Ground-state bootstrap of a pair of quartic oscillators

On the whole of ℝ², with ħ = 1, H = ½(p_x² + p_y²) + V and
  V = (x⁴ + y⁴) + 3x²y².
Bound the ground energy E₀ on both sides.

Bounds, including derived ones, are rounded outwards (lower ones down, upper ones up). Widths and growth factors come from the printed numbers, and keep two significant digits.

Expanded, V = x⁴ + 3x²y² + y⁴. The ground state is invariant under y → −y, x → −x and (x, y) → (y, x). The partial derivatives of V are
  V_x = 4x³ + 6xy²
  V_y = 6x²y + 4y³
Stationarity, ⟨[H, O]⟩ = 0, gives
  O = xp_x: ⟨p_x²⟩ = 4⟨x⁴⟩ + 6⟨x²y²⟩
So E₀ = ⟨ε⟩, with ε = 3x⁴ + 9x²y² + 3y⁴.

Every state has ⟨O†O⟩ ≥ 0, and the ground state also has ⟨O†[H, O]⟩ ≥ 0, as O cannot lower its energy. For O = ∂_x + W, with a polynomial W, these are ⟨P⟩ ≥ 0 and ⟨N⟩ ≥ 0, where
  P = xV_x + W² − W_x, N = ½V_xx − 2WV_x + 0.5|∇W|², and likewise in the other variables.

From below:
  O = ∂_x + 1.6x: P₁ = 4x⁴ + 6x²y² + 2.56x² − 1.6
  O = ∂_y + 1.6y: P₂ = 6x²y² + 4y⁴ + 2.56y² − 1.6
  ε − 0.5P₁ − 0.5P₂ = x⁴ + 3x²y² + y⁴ − 1.28x² − 1.28y² + 1.6
This equals 1.18 + 1.02x²y² + vᵀGv, where the positive pivots of G's Gaussian elimination show that it is a sum of squares:
  v = (y², x², 1), G = [1, 0.99, −0.64; 0.99, 1, −0.64; −0.64, −0.64, 0.42], pivots ≈ 1.0, 0.020, 0.0083
Hence E₀ ≥ 1.18.

From above:
  O = ∂_x + 2.7x: N₃ = −21.6x⁴ − 32.4x²y² + 6x² + 3y² + 3.645
  O = ∂_y + 2.7y: N₄ = −32.4x²y² − 21.6y⁴ + 3x² + 6y² + 3.645
  −ε − 0.2N₃ − 0.2N₄ = 1.32x⁴ + 3.96x²y² + 1.32y⁴ − 1.8x² − 1.8y² − 1.458
This equals −2.1 + 1.35x²y² + vᵀGv:
  v = (y², x², 1), G = [1.32, 1.305, −0.9; 1.305, 1.32, −0.9; −0.9, −0.9, 0.642], pivots ≈ 1.3, 0.030, 0.025
Hence E₀ ≤ 2.1.

From below:
  O = ∂_x + 1.33x + 0.604x³ + 0.901xy²: P₅ = 0.364816x⁶ + 1.088408x⁴y² + 0.811801x²y⁴ + 5.60664x⁴ + 8.39666x²y² − 0.0431x² − 0.901y² − 1.33
  O = ∂_x + 1.33x + 0.605x³ + 0.897xy²: N₆ = −4.84x⁶ − 14.436x⁴y² − 10.764x²y⁴ − 8.9928875x⁴ − 12.722727x²y² + 0.4023045y⁴ + 8.41395x² + 4.19301y² + 0.88445
  O = ∂_y + 1.33y + 0.901x²y + 0.604y³: P₇ = 0.811801x⁴y² + 1.088408x²y⁴ + 0.364816y⁶ + 8.39666x²y² + 5.60664y⁴ − 0.901x² − 0.0431y² − 1.33
  O = ∂_y + 1.33y + 0.897x²y + 0.605y³: N₈ = −10.764x⁴y² − 14.436x²y⁴ − 4.84y⁶ + 0.4023045x⁴ − 12.722727x²y² − 8.9928875y⁴ + 4.19301x² + 8.41395y² + 0.88445
  ε − 0.604P₅ − 0.0457N₆ − 0.604P₇ − 0.0457N₈ = 0.000839136x⁶ + 0.003913764x⁴y² + 0.003913764x²y⁴ + 0.000839136y⁶ + 0.0061790831x⁴ + 0.0196919678x²y² + 0.0061790831y⁴ − 0.005901672x² − 0.005901672y² + 1.52580127
This equals 1.524 + 0.008x²y² + Σ vᵀGv:
  v = (y², x², 1), G = [0.0061790831, 0.0058459839, −0.002950836; 0.0058459839, 0.0061790831, −0.002950836; −0.002950836, −0.002950836, 0.00180127], pivots ≈ 0.0062, 6.5×10⁻⁴, 3.5×10⁻⁴
  v = (xy², x³), G = [0.005513764, −0.001043118; −0.001043118, 0.000839136], pivots ≈ 0.0055, 6.4×10⁻⁴
  v = (y³, x²y), G = [0.000839136, −0.0008; −0.0008, 0.006], pivots ≈ 8.4×10⁻⁴, 0.0052
Hence E₀ ≥ 1.524.

Give weight 1 to x and y and weight 2 to each momentum. Both conditions, for all O up to a total weight, and stationarity, for products of two such O, form a semidefinite program in the moments. Its least and greatest ⟨H⟩ bound E₀, and its duals are checked exactly. The width between the bounds is relative to the zero-point energy, E₀ − min V ≈ 1.54.

constraints | free moments | lower | upper | width | seconds
⟨V⟩ with position moments only | 3 | 0 | none | — | 0.03
weight 2, without ⟨O†[H, O]⟩ ≥ 0 | 3 | 1.19 | none | — | 0.02
weight 2 (8 operators) | 3 | 1.19 | 2.05 | 0.56 | 0.04
weight 3 (16 operators) | 6 | 1.5324 | 1.577 | 0.029 | 0.07
weight 4 (30 operators) | 10 | 1.535521 | 1.53618 | 4.3×10⁻⁴ | 0.1
weight 5 (50 operators) | 15 | 1.53553714 | 1.53553784 | 4.5×10⁻⁷ | 0.2
weight 6 (80 operators) | 21 | 1.53553716 | 1.53553718 | 1.3×10⁻⁸ | 0.3

Trial states give E₀ ≤ 1.5456 (Hartree product) and E₀ ≤ 1.53553717 (44 oscillator states a variable). The bootstrap's upper bound passes the first at weight 4.

With constraints left out at weight 4, each bound's distance from the opposite end of the best interval, [1.53553716, 1.53553717], grows by the factor in brackets:

restriction | lower | upper
momenta appear in no product | 1.5265 (×560) | 2.05 (×800)
no product of two momenta | 1.53541 (×7.9) | 1.53618 (×1.0)
no O above weight 2 mixes variables | 1.523 (×780) | 1.585 (×77)
⟨O†O⟩ only without momenta | 1.15 (×24000) | 1.601 (×100)
⟨O†O⟩ only to weight 3 | 1.5327 (×180) | 1.547 (×18)

The same constraints bound other means. The further columns are uncertified.

mean of | certified at weight 4 | a loose optimum at weight 2, without ⟨O†[H, O]⟩ ≥ 0 | Hartree product state
x² | [0.24837, 0.24888] | 0.3150 | 0.25
x²y² | [0.05535, 0.05573] | 0 within 10⁻⁴ | 0.060
x⁴ | [0.17241, 0.17294] | 0.1984 | 0.17
p_x² | [1.02368, 1.02412] | 0.79 | 1.03

The loose optimum has ⟨x⁴⟩/⟨x²⟩² = 2.00, while the true ratio is in [2.783, 2.804]. The covariance of x² and y² is in [−0.00660, −0.00595], so they are anticorrelated. O = x − 0.07x³ − 0.1xy² has zero mean, ⟨O[H, O]⟩ ≤ 0.43 and ⟨O²⟩ ≥ 0.2148, so E₁ − E₀ ≤ 2.002 (diagonalization gives 1.995).